A conformal image of the disc, of degree 4

The region is the image of |z| < 1 under f = z + z²/2 + z³/6 + z⁴/8. Bound the lowest eigenvalue λ of the continuum −∇² with a hard wall.

Bounds are rounded outwards (lower ones down, upper ones up). Gaps and percentages come from the printed bounds.

Here f′ = 1 + z + z²/2 + z³/2. As (1 − z)f′ = 1 − z²/2 − z⁴/2 has a positive real part, f is close-to-convex and so one-to-one (Kaplan). Pulled back to the disc, with z = r exp(iθ), the problem is −∇²ψ = λ|f′|²ψ. The area is π(1 + 1/2 + 1/12 + 1/16) ≤ 1.64584π, so with j = 2.4048255…, Faber–Krahn gives λ ≥ j²/1.64584 ≥ 3.513. The trial state 1 − r² gives λ ≤ 1/(1/6 + 1/24 + 1/240 + 1/480) ≤ 4.661. The torsion function solves −∇²w₁ = |f′|² term by term:

source | term of w₁ | ∫source×w₁/π
1 | (1 − r²)/4 | 7/40
r² | (1 − r⁴)/16 | 233/3840
r⁴/4 | (1 − r⁶)/144 | 0.007767
r⁶/4 | (1 − r⁸)/256 | 0.004735
2r × cos θ | (r − r³)/4 × cos θ | 53/960
r³ × cos θ | (r − r⁵)/24 × cos θ | 9/640
r⁵/2 × cos θ | (r − r⁷)/96 × cos θ | 0.004272
r² × cos 2θ | (r² − r⁴)/12 × cos 2θ | 1/180
r⁴ × cos 2θ | (r² − r⁶)/32 × cos 2θ | 13/3840
r³ × cos 3θ | (r³ − r⁵)/16 × cos 3θ | 1/640

The last column adds up to m₁ ≤ 0.33223. The disc with the same torsional rigidity πm₁ has a lower level (Kohler-Jobin), so λ ≥ j²/√(8m₁) ≥ 3.5473. Iterate −∇²wₙ₊₁ = |f′|²wₙ exactly, with mₙ = ∫|f′|²wₙ/π and m₀ = area/π. Then wₙ has the energy m₂ₙ₋₁/m₂ₙ, an upper bound, and the variance m₂ₙ₋₂/m₂ₙ − (m₂ₙ₋₁/m₂ₙ)². From below, Payne–Rayner's (∫ψ)² ≥ (4π/λ)∫ψ² gives λ²ⁿ⁺¹ ≥ 4/m₂ₙ, and Temple can use λ₂ ≥ 7.02, twice Faber–Krahn's bound (Krahn–Szegő).

n | m₂ₙ₋₁ | m₂ₙ | variance | Payne–Rayner | Temple | upper | Temple's gap/upper | time so far
1 | 0.332226 | 0.0899095 | 4.652 | 3.5433 | 2.296 | 3.696 | 38% | 2 ms
2 | 0.0251097 | 0.00704829 | 0.065 | 3.5546 | 3.543 | 3.5626 | 0.55% | 9 ms
3 | 0.00198026 | 0.000556463 | 0.0022 | 3.5558 | 3.55802 | 3.55866 | 0.018% | 30 ms

The best mixtures of the first two, three and four iterates put λ in [3.5502, 3.5592], [3.558490, 3.558515] and [3.558513, 3.558514]. Against the last upper bound, Faber–Krahn is 1.3% too low, and Kohler-Jobin 0.32%.